Boundary terms in a cluster bound for the Kondo lattice model on the square lattice of staggered dimers at n = 7/8

Spin-½ electrons move on an infinite two-dimensional lattice with sites A and B in each cell. Each site i also has a localized spin ½, labelled i′. Each cell's bonds, with the far end's cell offset in brackets, are of three types:
  α (dimers): A–B, with t = 1
  β (between dimers): B–A(1,0), B–A(0,1), with t = 0.8
  γ (between dimers): B–A(1,1), with t = 0.8
Each site has four bonds.

  H = −Σ_bonds t T_ij + Σ_sites J_K S_i·S_i′,

with T_ij = Σ_σ (c†_iσ c_jσ + h.c.), n_i = n_i↑ + n_i↓ and S_i the spin at i. Here J_K = 1.5. There are n = 7/8 electrons per site, or 7/4 per cell, and e is the ground-state energy per site.

Take the cluster A00 B00 A01 A11, with sites numbered 1 to 4 in that order. Sites are named by position, so B10 is site B of cell (1,0). Which equalities between the means of equivalent operators raise its lower bound on e most, starting from equal weights?

Bounds are rounded outwards (lower ones down, upper ones up). Gaps and percentages come from the printed numbers.

Averaging a ground state over the lattice's symmetries keeps its energy and gives equivalent terms equal means. All sites are equivalent. So if a cluster operator h has the same total coefficient, for each type of term, as one cell of H − μ Σ n_i, then 2e − 1.75μ = ⟨h⟩, which is at least the lowest level λ of h over all sectors of particle number and Sᶻ. Each bound has its own best μ, and a cluster's means refer to a mixture of the lowest states of h with the right density. The cluster has the bonds α 12, β 23, γ 24. Equal weights give
  h = −T_12 − 1.6 T_23 − 0.8 T_24 + 0.75(S_1·S_1′ + S_2·S_2′ + S_3·S_3′ + S_4·S_4′) − μ[0.5(n_1 + n_2 + n_3 + n_4)],
and e ≥ −2.4726 at μ ≈ −0.74. The largest sector has 346 states. Some of the means that should agree are (uncertified)
  S_1·S_1′ −0.465, S_2·S_2′ −0.070, S_3·S_3′ −0.207, S_4·S_4′ −0.553;
  n_1 0.803, n_2 0.978, n_3 0.871, n_4 0.848.

Upper bounds come from trial states. Uncorrelated sites, filled at random so as to minimize just the on-site terms, have energy −63/64. A Fermi sea among frozen local spins (hardly any net spin) gives e ≤ −1.4387. Separate strips holding 3/4 of the bonds, in matrix-product states of bond dimension 120, give e ≤ −1.5412. A gap is the distance from a lower bound to −1.5412, relative to the energy −63/64 + 1.5412 ≈ 0.5568 gained over the uncorrelated sites.

If operators F and G are equivalent in the lattice, a multiple of F − G may be added to h, and the best one forces ⟨F⟩ = ⟨G⟩. We write S_ij = ½ c†_i σ c_j + h.c. (σ being the Pauli matrices). For the five types of operator whose means disagree most, among simple ones on up to three orbitals, imposing just the most violated relation gives
  S_2·S_2′ − S_4·S_4′, with mean 0.483: e ≥ −2.3832;
  n_4 S_2·S_2′ − n_2 S_4·S_4′, with mean 0.466: e ≥ −2.3687;
  n_1 S_2·S_2′ − n_2 S_1·S_1′, with mean 0.379: e ≥ −2.3957;
  n_1 S_3·S_3′ − n_3 S_4·S_4′, with mean 0.316: e ≥ −2.4412;
  n_4 S_3·S_3′ − n_3 S_1·S_1′, with mean 0.248: e ≥ −2.4530.
Each step below makes such trials and keeps the best, reoptimizing all coefficients. An arrow is a translation, and ~ another symmetry.
step | F | G | their sites | ⟨F⟩, ⟨G⟩ before | both after | lower bound | its rise as a share of the starting gap
1 | n_4 S_2·S_2′ | n_2 S_4·S_4′ | A11 B00 ~ B00 A11 | −0.062, −0.528 | −0.076 | −2.3687 | 11%
2 | n_1 S_2·S_2′ | n_2 S_1·S_1′ | A00 B00 ~ B00 A00 | −0.091, −0.575 | −0.140 | −2.2607 | 12%
3 | n_3 S_2·S_2′ | n_2 S_3·S_3′ | A01 B00 ~ B00 A01 | −0.122, −0.389 | −0.190 | −2.2118 | 5.3%
4 | n_3 | n_4 | A01 → A11 | 0.943, 0.819 | 0.894 | −2.2097 | 0.2%
5 | n_2 | n_1 | B00 ~ A00 | 0.912, 0.801 | 0.882 | −2.2075 | 0.2%
6 | S_2·S_2′ | S_4·S_4′ | B00 ~ A11 | −0.186, −0.284 | −0.200 | −2.1966 | 1.2%
7 | n_1 | n_4 | A00 → A11 | 0.933, 0.817 | 0.875 | −2.1919 | 0.5%
8 | S_3′·S_34 | S_1′·S_13 | A01 A11 ~ A00 A01 | 0.220, 0.093 | 0.118 | −2.1915 | 0.04%
9 | n_4 S_2·S_4′ | n_2 S_2′·S_4 | A11 B00 ~ B00 A11 | −0.009, −0.120 | 0.009 | −2.1910 | 0.1%
10 | S_4′·S_24 | S_2′·S_24 | A11 B00 ~ B00 A11 | −0.007, −0.086 | −0.051 | −2.1890 | 0.2%
11 | S_2·S_2′ | S_1·S_1′ | B00 ~ A00 | −0.203, −0.276 | −0.210 | −2.1802 | 0.9%
12 | S_3·S_4′ | S_1·S_3′ | A01 A11 ~ A00 A01 | 0.053, −0.143 | −0.036 | −2.1785 | 0.2%
13 | S_1′·S_3 | S_3′·S_4 | A00 A01 ~ A01 A11 | 0.004, −0.070 | −0.034 | −2.1781 | 0.04%
14 | S_2′·S_3 | S_2·S_3′ | B00 A01 ~ B00 A01 | 0.112, 0.057 | 0.070 | −2.1762 | 0.2%
15 | S_1′·S_12 | S_2′·S_12 | A00 B00 ~ B00 A00 | −0.021, −0.072 | −0.040 | −2.1749 | 0.1%

At step 3 the largest mismatch, 0.480 between S_3′·S_13 and S_4′·S_34, would have gained 0.0145, against 0.0489 for the one kept. Steps 1, 2, 3, 8, 9, 10, 12, 13, 14 and 15 bring in operators that h did not contain. Rounded to three decimals, the final certificate, at μ = −0.416, adds to h
  0.115(n_4 S_2·S_2′ − n_2 S_4·S_4′) + 0.164(n_1 S_2·S_2′ − n_2 S_1·S_1′) + 0.629(n_3 S_2·S_2′ − n_2 S_3·S_3′) − 0.027(n_3 − n_4) + 0.388(n_2 − n_1) + 0.648(S_2·S_2′ − S_4·S_4′) + 0.211(n_1 − n_4) + 0.014(S_3′·S_34 − S_1′·S_13) + 0.009(n_4 S_2·S_4′ − n_2 S_2′·S_4) + 0.091(S_4′·S_24 − S_2′·S_24) + 0.606(S_2·S_2′ − S_1·S_1′) + 0.046(S_3·S_4′ − S_1·S_3′) + 0.026(S_1′·S_3 − S_3′·S_4) + 0.108(S_2′·S_3 − S_2·S_3′) + 0.111(S_1′·S_12 − S_2′·S_12).
With 0, 1, 2, … electrons the lowest levels are about 0.00, −2.48, −3.618, −3.622, −3.622, −3.621, −3.597, −2.84, 1.66. The proved minimum gives e ≥ [−3.6221 − 0.416 × 1.75]/2 ≥ −2.1751. A separate certificate, not shown, has less rounded coefficients, and its own minimum over all particle numbers gives −2.1749.

Optimizing the weights of H's terms imposes 6 relations and gives −2.1796. Whole families (on any orbitals, primed or not), with d_i = n_i↑ n_i↓, P_ij = c†_i↑ c†_i↓ c_j↓ c_j↑ + h.c., X_ij = Σ_σ (c†_iσ c_jσ + h.c.) n_i,−σ and Y_ij = Σ_σ (c†_iσ c_jσ + h.c.)(n_i,−σ − n_j,−σ)², add to that:
family | more relations | lower bound | share of that gap closed
+ n_k S_i·S_j | 15 | −2.1740 | 0.9%
+ S_k·S_ij | 5 | −2.1751 | 0.7%
+ d_k S_i·S_j | 15 | −2.1755 | 0.6%
+ X_ij | 5 | −2.1780 | 0.3%
+ S_i·S_j | 7 | −2.1784 | 0.2%
+ the families on up to two orbitals together | 25 | −2.1764 | 0.5%
+ the families on up to three orbitals together | 60 | −2.1682 | 1.8%
The single families' largest mismatches at the optimized weights are n_4 S_3·S_4′ −0.056 against n_3 S_1·S_3′ −0.162; S_3′·S_13 0.157 against S_4′·S_34 0.089; d_2 S_1′·S_2′ −0.026 against d_1 S_1′·S_2′ −0.054; X_31 0.217 against X_43 0.176; S_3·S_4′ −0.026 against S_1·S_3′ −0.175.
The families n_i d_j, T_ij, d_i, n_i n_j, P_ij, Y_ij and d_i d_j, with 13 relations in all, gain next to nothing alone and have no row. The last row took 5 s from a warm start, and the 15 chosen relations reach 98% of its gain over their starting point.

The gap 0.6270 of the best bound splits among the terms of H by the difference of their uncertified means:
term | coefficient per site | mean in the bound | in the best trial state | part of the gap
S_i·S_i′ | 1.5 | −0.2022 | −0.4315 | −0.344
T_ij on α bonds | −0.5 | 0.9079 | 0.8494 | 0.029
T_ij on β bonds | −0.8 | 1.3970 | 0.2796 | 0.894
T_ij on γ bonds | −0.4 | 0.7333 | 0.6143 | 0.048

Result: −2.1682 ≤ e ≤ −1.5412, a gap of 113%. The lower bound comes from adding the families on up to three orbitals together, by a separate certificate that is not shown. The best mean-field energy found, −1.4387, is too high by 0.1025 to 0.7295.